9 repelling beads joined by 15 springs

Classical beads a to i move in three dimensions. Each of the springs ab, ai, bc, bf, bi, cd, cg, ch, de, df, di, ef, fg, gh, gi has the energy r²/2, and each of the 36 pairs of beads adds 1/r, r being their distance. Springs can cross. Enclose the lowest energy E₀.

Bounds are rounded outwards (lower ones down, upper ones up), the best c down, and energies in other dimensions up. Unless stated otherwise, gaps come from the printed bounds, and shares of the gap are rounded so that they add up.

For any w > 0, 1/r ≥ m(w) − wr²/2 with m = (3/2)w^(1/3), and equality at w = 1/r³. Giving each pair a weight w leaves Σ m(w) plus a quadratic form in the positions, with the matrix Ω = L − L(w), where L is the springs' graph Laplacian and L(w) that of the weights. So Ω ⪰ 0 proves E₀ ≥ Σ m(w).

Equal weights. The degrees are 2, 4, 4, 4, 2, 4, 4, 2, 4, and det(λ − L) = λ(λ − 3)(λ − 4)²(λ − 7)(λ² − 6λ + 6)². Its lowest nonzero root, 1.2679, must cover the eigenvalue 9w of L(w), so w = 0.1408 (rounded down) and E₀ ≥ 28.09.

Paths. There are 15, 18, 3 pairs at graph distances D = 1, 2, 3. Try w = c/D³. By Cauchy–Schwarz a pair's r² is at most D times the sum of r² along a shortest path, so it loads each spring there by c/D², shared equally among such paths. The loads, divided by c, are
bc bf cd di fg gi: 1 + (10/3)/4 + (1/2)/9 = 1.8889
ab ai ch de ef gh: 1 + 2/4 + 1/9 = 1.6111
bi cg df: 1 + (4/3)/4 = 1.3333
Loads up to 1 keep Ω ⪰ 0, so c ≈ 0.5294. The unrounded c gives m ≈ 1.2135, 0.6067, 0.4045 and E₀ ≥ 30.33. Testing Ω directly allows c = 0.6242, for 32.04.

Free weights. E is convex in the Gram matrix of the beads, so its minimum in 8 dimensions is easy to find, and its unrounded distances give the best w, here rounded down.
pairs | D | r | w | m | r in 3D
ab ai ch de ef gh | 1 | 1.189 | 0.594 | 1.2609 | 1.17–1.19
bc bf cd di fg gi | 1 | 1.357 | 0.4 | 1.1052 | 1.26–1.60
bi cg df | 1 | 0.999 | 1 | 1.5000 | 0.87–1.07
ac ad af ag be bh ce dh eg ei fh hi | 2 | 2.316 | 0.0804 | 0.6474 | 2.26–2.40
bd bg cf ci dg fi | 2 | 1.530 | 0.279 | 0.9802 | 1.32–1.65
ae ah eh | 3 | 3.131 | 0.0325 | 0.4787 | 3.16–3.21
Ω has the diagonal 0.425, 0.887, 0.887, 0.887, 0.425, 0.887, 0.887, 0.425, 0.887, and exact elimination finds only the positive pivots 0.425, 0.500, 0.324, 0.437, 0.008, 0.006, 0.02, 0.001. So E₀ ≥ 33.78. Weights of 14 digits (<0.01 s) give 33.79, and with the best of 150 descents in 3D,
33.79 ≤ E₀ ≤ 34.08.

Relative to the upper bound, the gap is 18% with equal weights, 11% with paths, 6.0% with the best c and 0.85% with free weights. The relaxed optimum spans 4 dimensions (numerically), with Σx² = 6.49, 6.49, 0.748, 0.748 along its principal axes. The trial has Σx² = 6.87, 6.61, 1.31. Of the gap, from unrounded values, 33.5% is the quadratic form Ω, and the tangents lose 66.5%, led by the rows of bi (22.3%), bc (22.0%) and bd (20.2%). The best energies found in 1D (43.21) and in 2D (34.71) obey the same bound.